Ground-state phase diagram of the 3-state Potts model on the centred square lattice

The infinite centred square lattice consists of the integer points (x, y), of type A where x + y is even and B where it is odd, with metric R² = x² + y². Each site has one of 3 colours s, and H = Σ J δ(sᵢ, sⱼ), counting each pair once, with couplings labelled by symmetry class.

class | R² | example | pairs per site
1 | 1 | (0,0) to (1,0), A–B | 2
2′ | 2 | (1,0) to (0,1), B–B | 1
3 | 4 | (0,0) to (2,0), A–A | 1

Bound the ground-state energy per site, E₀, for all real J₁, J₂′ and J₃.

With spatial averages P = ⟨δ(sᵢ, sⱼ)⟩, the energy per site is E = 2J₁P₁ + J₂′P₂′ + J₃P₃. An inequality that holds in every state of a small cluster can be averaged over all the cluster's symmetry images. That makes it a linear constraint on these moments in any configuration, periodic or not. Below, a, b, c, … are the values on a cluster's sites, in order, and brackets give the classes of their pairs.

On the straight row a (0,0), b (1,0), c (2,0) [ab, bc in class 1; ac in 3], weights 1, −1, 1 give ⟨Σ N²⟩ = 3 − 4P₁ + 2P₃ ≥ 1, or L₁ = 1 − 2P₁ + P₃ ≥ 0. Here N is the total weight of the sites of one colour, and 3 integers with a given sum have the least Σ N² when as equal as possible.
On the right triangle a (0,0), b (1,0), c (0,1) [ab, ac in 1; bc in 2′], weights −1, 1, 1 give ⟨Σ N²⟩ = 3 − 4P₁ + 2P₂′ ≥ 1, or L₂ = 1 − 2P₁ + P₂′ ≥ 0.
On the square a (0,0), b (1,0), c (0,1), d (1,1) [ab, ac, bd, cd in 1; ad in a further class 2, with R² = 2; bc in 2′], unit weights give ⟨Σ N²⟩ = 4 + 8P₁ + 2P₂′ + 2P₂ ≥ 4+1+1, or −1 + 4P₁ + P₂′ + P₂ ≥ 0. On a (0,0), b (1,0), c (2,0), d (0,1) [ab, ad, bc in 1; bd in 2′; ac in 3; cd in a further class 4, with R² = 5], unit weights give ⟨Σ N²⟩ = 4 + 6P₁ + 2P₂′ + 2P₃ + 2P₄ ≥ 4+1+1, or −1 + 3P₁ + P₂′ + P₃ + P₄ ≥ 0. On a (−1,−1), b (0,0), c (1,0), d (0,1) [bc, bd in 1; ab in 2; cd in 2′; ac, ad in 4], weights −1, 1, 1, 1 give ⟨Σ N²⟩ = 4 + 4P₁ + 2P₂′ − 2P₂ − 4P₄ ≥ 1+1, or 1 + 2P₁ + P₂′ − P₂ − 2P₄ ≥ 0. Adding these three with weights 1, 2 and 1 cancels P₂ and P₄ and leaves −2 + 12P₁ + 4P₂′ + 2P₃ ≥ 0, or L₃ = −1 + 6P₁ + 2P₂′ + P₃ ≥ 0.
On a (0,0), b (1,0), c (2,0), d (0,1), e (2,1), f (0,2), g (1,2), k (2,2), with [ab] for δ(a, b), add these lines, whose means follow the arrows:
  [ab] + [ad] + [bc] + [ce] + [df] + [ek] + [fg] + [gk] → 8P₁
  [bd] + [be] + [dg] + [eg] → 4P₂′
  [ac] + [af] + [ck] + [fk] → 4P₃
Over 3⁸ states the least sum is 2, so L₄ = −1 + 4P₁ + 2P₂′ + 2P₃ ≥ 0.

These, with the obvious P₁ ≥ 0, P₂′ ≥ 0, 1 − P₂′ ≥ 0, P₃ ≥ 0 and 1 − P₃ ≥ 0, enclose a polytope with 10 vertices. As E is linear, its least value at a vertex bounds E₀ from below.

vertex | k with Lₖ = 0 | P₁ | P₂′ | P₃ | E
I | 1, 2 | 1 | 1 | 1 | 2J₁ + J₂′ + J₃
II | – | 0 | 1 | 1 | J₂′ + J₃
III | 1 | 1/2 | 1 | 0 | J₁ + J₂′
IV | 2 | 1/2 | 0 | 1 | J₁ + J₃
V | – | 0 | 1 | 0 | J₂′
VI | 3 | 0 | 0 | 1 | J₃
VII | 3, 4 | 0 | 1/2 | 0 | J₂′/2
VIII | 1, 2 | 1/2 | 0 | 0 | J₁
IX | 4 | 1/4 | 0 | 0 | J₁/2
X | 3, 4 | 1/8 | 0 | 1/4 | (J₁ + J₃)/4

Periodic structures realize these:
I: colour 1 everywhere.
II: colour 1 on type A and colour 2 on type B.
III: colour 1 where x − y ≡ 0 mod 4; otherwise colour 2 (4-site cell).
IV: colour 1 where y ≡ 0 mod 2; otherwise colour 2 (4-site √2×√2 cell).
V: colour 1 where x − y ≡ 0 mod 4; colour 2 for 2; otherwise colour 3 (4-site cell).
VI: colour 1 at (1,0); colour 2 at (0,1); otherwise colour 3, with periods (2,0), (0,2) (4-site √2×√2 cell).
VII: colour 1 where x − y ≡ 0 mod 3; colour 2 for 1; otherwise colour 3 (6-site cell).
VIII: colour 1 at (0,0), (1,0), (1,1), (1,2); otherwise colour 2, with periods (2,2), (2,−2) (8-site 2×2 cell).
IX: colour 1 at (1,0), (1,2); colour 2 at (0,0), (1,1), (0,3); otherwise colour 3, with periods (2,2), (2,−2) (8-site 2×2 cell).
X: colour 1 at (1,0), (3,0), (1,2), (3,2); colour 2 at (0,0), (1,1), (2,1), (0,2), (2,3), (3,3); otherwise colour 3, with periods (4,0), (0,4) (16-site 2√2×2√2 cell).

As all 10 are realized, the bound is always exact. A realized vertex is a ground state wherever no adjacent vertex (in brackets) is lower, for example:
IV: J₁ + J₂′ ≥ 0 (I), J₁ ≤ 0 (VI), J₃ ≤ 0 (VIII).
V: J₃ ≥ 0 (II), J₁ ≥ 0 (III), J₂′ ≤ 0 (VII).
VI: J₂′ ≥ 0 (II), J₁ ≥ 0 (IV), J₂′ ≥ 2J₃ (VII), J₁ ≥ 3J₃ (X).
VII: J₂′ ≥ 0 (V), 2J₃ ≥ J₂′ (VI), J₁ ≥ J₂′ (IX), J₁ + J₃ ≥ 2J₂′ (X).
VIII: J₁ + J₂′ + J₃ ≥ 0 (I), J₂′ ≥ 0 (III), J₃ ≥ 0 (IV), J₁ ≤ 0 (IX).
IX: J₂′ ≥ J₁ (VII), J₁ ≥ 0 (VIII), J₃ ≥ J₁ (X).
X: 3J₃ ≥ J₁ (VI), 2J₂′ ≥ J₁ + J₃ (VII), J₁ ≥ J₃ (IX).

The last table starts from the box in which each moment has its own range, and admits the Lₖ by cluster size. It counts the region's vertices and those that a structure realizes. The searches whose results were kept took 0.5 s.

inequalities | vertices | realized | relative volume
none | 8 | 4 | 1.54
up to 3 sites | 8 | 7 | 1.02
up to 4 sites | 9 | 8 | 1.003
up to 8 sites | 10 | 10 | 1.000